The order of levels in a quadratic-plus-sextic potential in three dimensions

(a) A particle in three dimensions has H = −∇² + V with V = r⁶/4 + 9r² (ħ²/2m = 1). Let E(n, ℓ) be the level with n radial nodes and angular momentum ℓ ≥ 0. Place E(1, 1) among the nodeless levels E(0, ℓ).
(b) As in (a), with V = r⁶ + 9r².

Bounds are rounded outwards (lower ones down, upper ones up). Percentages come from the rounded numbers as printed.

(a) Sector ℓ = 1. Writing ψ = rYf(r), with Y a spherical harmonic, makes f a radial function in 5 dimensions, with ∇²f = f″ + 4f′/r and weight r⁴. The harmonic potential V₀ = 100r²/9 has levels eₙ = (10/3)(4n + 5). Since
  V − V₀ + 19/8 = r⁶/4 − 19r²/9 + 19/8 = (r² − 5/3)²(r²/4 + 59/72) + (1/72)(r² − 8/3)² ≥ 0
min–max gives E(1, 1) ≥ 30 − 19/8 = 221/8.

Take φ = e^(−7r²/4) and the orthogonal χ = (r² − 5/7)φ. Matrix elements are taken as (g, Hh) = ∫(g′h′ + Vgh). Averaging over the normalized φ², ⟨rⁿ⁺²⟩/⟨rⁿ⟩ = (n + 5)/7, so ⟨r²⟩ = 5/7, ⟨r⁴⟩ = 5/7, ⟨r⁶⟩ = 45/49, ⟨r⁸⟩ = 495/343 and ⟨r¹⁰⟩ = 6435/2401. Then
  (φ, Hφ) = ⟨r⁶/4 + 85r²/4⟩ = 45/196 + 425/28 = 755/49
  (φ, Hχ) = ⟨r⁸/4 − 5r⁶/28 + 85r⁴/4 − 621r²/28⟩ = 495/1372 − 225/1372 + 425/28 − 3105/196 = −160/343
  (χ, Hχ) = ⟨r¹⁰/4 − 5r⁸/14 + 2095r⁶/98 − 621r⁴/14 + 4869r²/196⟩ = 6435/9604 − 2475/4802 + 94275/4802 − 3105/98 + 24345/1372 = 14040/2401
  ‖χ‖² = ⟨r⁴ − 10r²/7 + 25/49⟩ = 5/7 − 50/49 + 25/49 = 10/49
The Ritz values solve (E − 755/49)(E − 1404/49) = 2560/2401, so E(0, 1) ≤ 2159/98 − √((649/98)² + 2560/2401) < 15.33 and E(1, 1) ≤ 2159/98 + √((649/98)² + 2560/2401) < 28.74.

Sector ℓ = 2, where ψ = r²f(r) times a harmonic and the weight is r⁶. The state f = e^(−ar²/2) has ⟨rⁿ⁺²⟩/⟨rⁿ⟩ = (n + 7)/(2a), and kinetic energy 7a/2. So ⟨H⟩ = 7a/2 + 693/(32a³) + 63/(2a), which has a minimum near a = 3.28, and a = 3 gives E(0, 2) ≤ 21/2 + 77/96 + 21/2 = 2093/96 < 21.81.

Sector ℓ = 4, where ψ = r⁴f(r) times a harmonic and the weight is r¹⁰. Here H ≥ inf U with U = V + div W − W² and div W = W′ + 10W/r. For W = 10r/3,
  div W = 110/3 and W² = 100r²/9
  U = r⁶/4 − 19r²/9 + 110/3
  U − 171/5 = r⁶/4 − 19r²/9 + 37/15 = (1/4)r²(r² − 2)² + (r² − 14/9)² + 19/405 ≥ 0
so E(0, 4) ≥ 171/5 = 34.2.

So E(0, 2) < E(1, 1) < E(0, 4), with 27.62 ≤ E(1, 1) ≤ 28.74, a width of 8.4% of its numerical height above E(0, 1). These bounds don't place E(0, 3). Numerically (uncertified), E(1, 1) ≈ 28.656, E(0, 1) ≈ 15.325, E(0, 2) ≈ 21.683, E(0, 3) ≈ 28.208 and E(0, 4) ≈ 34.915.

(b) Sector ℓ = 1. Writing ψ = rYf(r), with Y a spherical harmonic, makes f a radial function in 5 dimensions, with ∇²f = f″ + 4f′/r and weight r⁴. Let ξ = P exp(−∫W dr) have one node. States that vanish at ξ's node form a subspace of codimension one, on which Barta's argument works on each side, so E(1, 1) ≥ inf U with U = Hξ/ξ = V + div W − W² + (2WP′ − ∇²P)/P and div W = W′ + 4W/r. W is chosen to cancel the pole, and primes mean d/dr. Take P = r² − 2/3 and W = 15r/4. Then
  2WP′ − ∇²P = 15r² − 10 = 15(r² − 2/3)
  V + div W − W² = r⁶ − 81r²/16 + 75/4
  U = r⁶ − 81r²/16 + 135/4
  U − 88/3 = r⁶ − 81r²/16 + 53/12 = r²(r² − 5/4)² + (159/64)(r² − 4/3)² + r⁴/64 ≥ 0
so E(1, 1) ≥ 88/3 > 29.33.

Take φ = e^(−2r²) and the orthogonal χ = (r² − 5/8)φ. Averaging over the normalized φ², ⟨rⁿ⁺²⟩/⟨rⁿ⟩ = (n + 5)/8, so ⟨r²⟩ = 5/8, ⟨r⁴⟩ = 35/64, ⟨r⁶⟩ = 315/512, ⟨r⁸⟩ = 3465/4096 and ⟨r¹⁰⟩ = 45045/32768. Then
  (φ, Hφ) = ⟨r⁶ + 25r²⟩ = 315/512 + 125/8 = 8315/512
  (φ, Hχ) = ⟨r⁸ − 5r⁶/8 + 25r⁴ − 189r²/8⟩ = 3465/4096 − 1575/4096 + 875/64 − 945/64 = −1295/2048
  (χ, Hχ) = ⟨r¹⁰ − 5r⁸/4 + 1625r⁶/64 − 189r⁴/4 + 1521r²/64⟩ = 45045/32768 − 17325/16384 + 511875/32768 − 6615/256 + 7605/512 = 81135/16384
  ‖χ‖² = ⟨r⁴ − 5r²/4 + 25/64⟩ = 35/64 − 25/32 + 25/64 = 5/32
The Ritz values solve (E − 8315/512)(E − 16227/512) = 335405/131072, so E(0, 1) ≤ 12271/512 − √((989/128)² + 335405/131072) < 16.08 and E(1, 1) ≤ 12271/512 + √((989/128)² + 335405/131072) < 31.86.

Sector ℓ = 2, where ψ = r²f(r) times a harmonic and the weight is r⁶. The state f = e^(−ar²/2) has ⟨rⁿ⁺²⟩/⟨rⁿ⟩ = (n + 7)/(2a), and kinetic energy 7a/2. So ⟨H⟩ = 7a/2 + 693/(8a³) + 63/(2a), which has a minimum near a = 3.77, and a = 4 gives E(0, 2) ≤ 14 + 693/512 + 63/8 = 11893/512 < 23.23.

Sector ℓ = 4, where ψ = r⁴f(r) times a harmonic and the weight is r¹⁰. Here H ≥ inf U with U = V + div W − W² and div W = W′ + 10W/r. For W = 4r,
  div W = 44 and W² = 16r²
  U = r⁶ − 7r² + 44
  U − 221/6 = r⁶ − 7r² + 43/6 = r²(r² − 3/2)² + 3(r² − 37/24)² + 7/192 ≥ 0
so E(0, 4) ≥ 221/6 > 36.83.

So E(0, 2) < E(1, 1) < E(0, 4), with 29.33 ≤ E(1, 1) ≤ 31.86, a width of 16% of its numerical height above E(0, 1). These bounds don't place E(0, 3). Numerically (uncertified), E(1, 1) ≈ 31.657, E(0, 1) ≈ 16.051, E(0, 2) ≈ 23.092, E(0, 3) ≈ 30.525 and E(0, 4) ≈ 38.350.